Frustrating spins 1/2 on a sawtooth chain of 3 triangles

All 7 sites have spin s = 1/2. H = Σ J Sᵢ·Sⱼ over 9 bonds:
J = 4 on 2–3, 3–4, 4–5, 5–6
J = 3 on 1–3, 5–7
J = x on 1–2, 3–5, 6–7
As x rises from 0, bound the first point x* at which the ground state's total spin changes.

Bounds are rounded outwards (lower ones down, upper ones up), and the intercepts and slopes of the states' lines are rounded up. Percentages come from the printed bounds.

Write H = A + xB. For x ≤ 0, Lieb–Mattis applies to the sublattices {1,2,4,6,7} and {3,5}, of spins 5×1/2 = 5/2 and 2×1/2 = 1, so S = 3/2. Let E be the lowest energy with S = 3/2, and F that of the other 3 sectors. Certified diagonalization (<0.1 s) gives, at x = 0:
S | multiplets | energy ≥ | slope ⟨B⟩ ≤
1/2 | 14 | −8.378 | 0.486
3/2 | 14 | −9.013 | 0.626
5/2 | 6 | −2.817 | 0.748
7/2 | 1 | 5.499 | 0.751

Split B into solvable pieces:
  S₁·S₂ ≥ −(1/2)×(1/2 + 1) = −0.75; likewise S₆·S₇
  S₃·S₅ ≥ −(1/2)×(1/2 + 1) = −0.75
So B ≥ −2×0.75 − 0.75 = −2.25. By Weyl, F ≥ −8.378 − 2.25x while E's state at x = 0 gives E ≤ −9.012 + 0.626x, so x* ≥ 0.634/2.876 ≥ 0.220.

E and F are concave, so they lie above their chords and below their states' lines ⟨A⟩ + x⟨B⟩. The spin holds while one of E's lines is under F's chords, and has changed once one of F's lines is under E's chords. A coarse scan first finds the spin changed at x = 3, so start there.
x = 3: E ≥ −7.371 with line −8.518 + 0.383x, and F ≥ −8.486 (S = 1/2) with line −6.358 − 0.708x.
  −9.012 + 0.626x minus F's chord is −0.634 at 0 and 1.352 at 3, so x* ≥ 3×0.634/1.986 ≥ 0.95.
  −6.358 − 0.708x minus E's chord is 2.655 at 0 and −1.111 at 3, so x* ≤ 3×2.655/3.766 ≤ 2.12.
x = 1.5: E ≥ −8.116 with line −8.962 + 0.565x, and F ≥ −7.86 (S = 1/2) with line −7.986 + 0.085x.
  [0, 1.5] is safe: at worst, at 1.5, −8.114 < −7.860.
  −8.962 + 0.565x minus F's chord is −0.2545 at 1.5 and 1.219 at 3, so x* ≥ 1.5 + 1.5×0.2545/1.4735 ≥ 1.75.
  −6.358 − 0.708x minus E's chord is 0.696 at 1.5 and −1.111 at 3, so x* ≤ 1.5 + 1.5×0.696/1.807 ≤ 2.08.
x = 2.2: E ≥ −7.737 with line −8.863 + 0.513x, and F ≥ −8.014 (S = 1/2) with line −6.93 − 0.492x.
  −8.962 + 0.565x minus F's chord is −0.2545 at 1.5 and 0.295 at 2.2, so x* ≥ 1.5 + 0.7×0.2545/0.5495 ≥ 1.82.
  −6.93 − 0.492x minus E's chord is 0.448 at 1.5 and −0.2754 at 2.2, so x* ≤ 1.5 + 0.7×0.448/0.7234 ≤ 1.94.
x = 1.9: E ≥ −7.895 with line −8.917 + 0.539x, and F ≥ −7.874 (S = 1/2) with line −7.037 − 0.44x.
  [1.5, 1.9] is safe: at worst, at 1.9, −7.892 < −7.874.
  −8.917 + 0.539x minus F's chord is −0.0189 at 1.9 and 0.2828 at 2.2, so x* ≥ 1.9 + 0.3×0.0189/0.3017 ≥ 1.9187.
  −7.037 − 0.44x minus E's chord is 0.022 at 1.9 and −0.268 at 2.2, so x* ≤ 1.9 + 0.3×0.022/0.29 ≤ 1.9228.

So 1.9187 ≤ x* ≤ 1.9228. The width is 0.21% of the lower end, and Weyl's bound reached 11% of that end. To first order in x, S = 1/2 would cross at (−8.378 + 9.013)/(0.626 − 0.486) ≈ 4.54. Classical spins start to cant near 1.71. Further diagonalization finds a ground state with S = 1/2 at x = 1.93, 3, 4.5, 6, 9, 15 and 30.